Two atoms in a one-dimensional trap with a point barrier

Atoms A and B of masses 4 and 1 move on a continuous line, each in a harmonic trap with ħ = ω = 1, at whose centre sits a fixed point barrier C. Pairs repel by gδ(x − x′), with g(AB) = 10, g(AC) = 0.5 and g(BC) = 10. E is the lowest level of odd parity.

Bounds are rounded outwards (lower ones down, upper ones up). Gaps come from the printed numbers.

In mass-scaled coordinates this is a plane oscillator, where a pair of reduced mass μ makes a δ line of strength γ = g√μ: 10√(4/5) = 8.9443 for AB, 0.5√4 = 1.0000 for AC and 10√1 = 10.000 for BC. Each ordering fills a wedge of angle φ, with cos²φ = (4/5) × 4/4² = 1/5 (63.435°) for BAC, cos²φ = (4/5) × 1/1² = 4/5 (26.565°) for ABC and φ = 90° for ACB. Free levels are 2, 2, 4, 4, 4, 4, 6, 6, …, and hard cores on all three pairs give 1 + 180°/90.000° in ACB, so 2 ≤ E ≤ 3.

In the free states with (1, 0) and (0, 1) quanta along and across AB, √π V = 8.9443 × [[1, 0], [0, 0]] + 1.0000 × [[1/5, 2/5], [2/5, 4/5]] + 10.000 × [[4/5, −2/5], [−2/5, 1/5]] ≈ [[17.144, −3.600], [−3.600, 2.800]], with eigenvalues 1.947 and 17.997, so first order estimates 2 + 1.947/√π = 3.098, beyond even the hard-core value.

Weinstein weakens each line by letting it act on only n Hermite modes. With G their free resolvent, each negative eigenvalue of 1/γ + G(ε) is a level lifted above ε. Take ε = 2.5 and the mode x exp(−x²/2), which leaves 1 for the motion across. On one line G = Γ(−0.25)/2Γ(0.25) = −0.67598. Between lines whose directions differ by θ, √π G = Σⱼ C(2j, j) 4⁻ʲ cos²ʲ⁻¹θ (cos²θ − 2j sin²θ)/(2j + 2 − ε):
AB and AC, θ = 63.435°: √(1/5) × [−1/0.5 − (7/10)/1.5 − (9/40)/3.5 − (23/400)/5.5 − (217/16000)/7.5 + …], so the whole series gives G = −0.64179
AB and BC, θ = 26.565°: √(4/5) × [−1/0.5 + (1/5)/1.5 − (2/25)/5.5 − (14/125)/7.5 + …], so G = −0.98723
AC and BC, θ = 180° − 90.000°: G = 0 at a right angle.
On AB, AC and BC, 1/γ + G = [[0.11180 − 0.67598, −0.64179, −0.98723], [−0.64179, 1.00000 − 0.67598, 0], [−0.98723, 0, 0.10000 − 0.67598]], with eigenvalues −1.67, −0.018 and 0.868. Of two free levels under 2.5, none can stay, so E ≥ 2.5. At 2.55, [[−0.454, −0.600, −0.893], [−0.600, 0.435, 0], [−0.893, 0, −0.465]] lifts one of two, too few.

Rayleigh–Ritz with polynomials in each wedge's polar coordinates gives upper bounds. Gaps are relative to the shift from 2, about 0.514.
n | trial functions | lower | upper | gap | time
1 | 6 | 2.509 | 2.597 | 17% | 70 ms
2 | 18 | 2.5130 | 2.5167 | 0.72% | 90 ms
4 | 60 | 2.51375 | 2.51406 | 0.060% | 0.13 s
8 | 126 | 2.513951 | 2.514022 | 0.014% | 0.20 s
16 | 270 | 2.514001 | 2.514019 | 0.0035% | 0.51 s
32 | 432 | 2.5140138 | 2.5140179 | 0.00080% | 1.7 s
So 2.5140138 ≤ E ≤ 2.5140179. Eight modes give 2.392 without AB (whose trial ⟨V⟩ is 0.010), 2.128 without AC (whose trial ⟨V⟩ is 0.243) and 2.266 without BC (whose trial ⟨V⟩ is 0.025).

The same methods enclose the other low levels of this symmetry.
level | free | bounds (lower at n = 8) | all cores hard
second | 2 | [3.378053, 3.378099] | 1 + 180°/63.435° ≈ 3.838 in BAC
third | 4 | [4.45747, 4.45767] | 3 + 180°/90.000° ≈ 5.000 in ACB
fourth | 4 | [4.606096, 4.606102] | 1 + 360°/90.000° ≈ 5.000 in ACB
fifth | 4 | [5.34702, 5.34721] | 3 + 180°/63.435° ≈ 5.838 in BAC
sixth | 4 | [5.809285, 5.809288] | 1 + 360°/63.435° ≈ 6.675 in BAC

Scaling all couplings:
g(AB), g(AC), g(BC) | lower at n = 16 | upper
1, 0.05, 1 | 2.0944309 | 2.0944312
5, 0.25, 5 | 2.3353388 | 2.3353455
20, 1, 20 | 2.701213 | 2.701236
100, 5, 100 | 2.9364988 | 2.9365043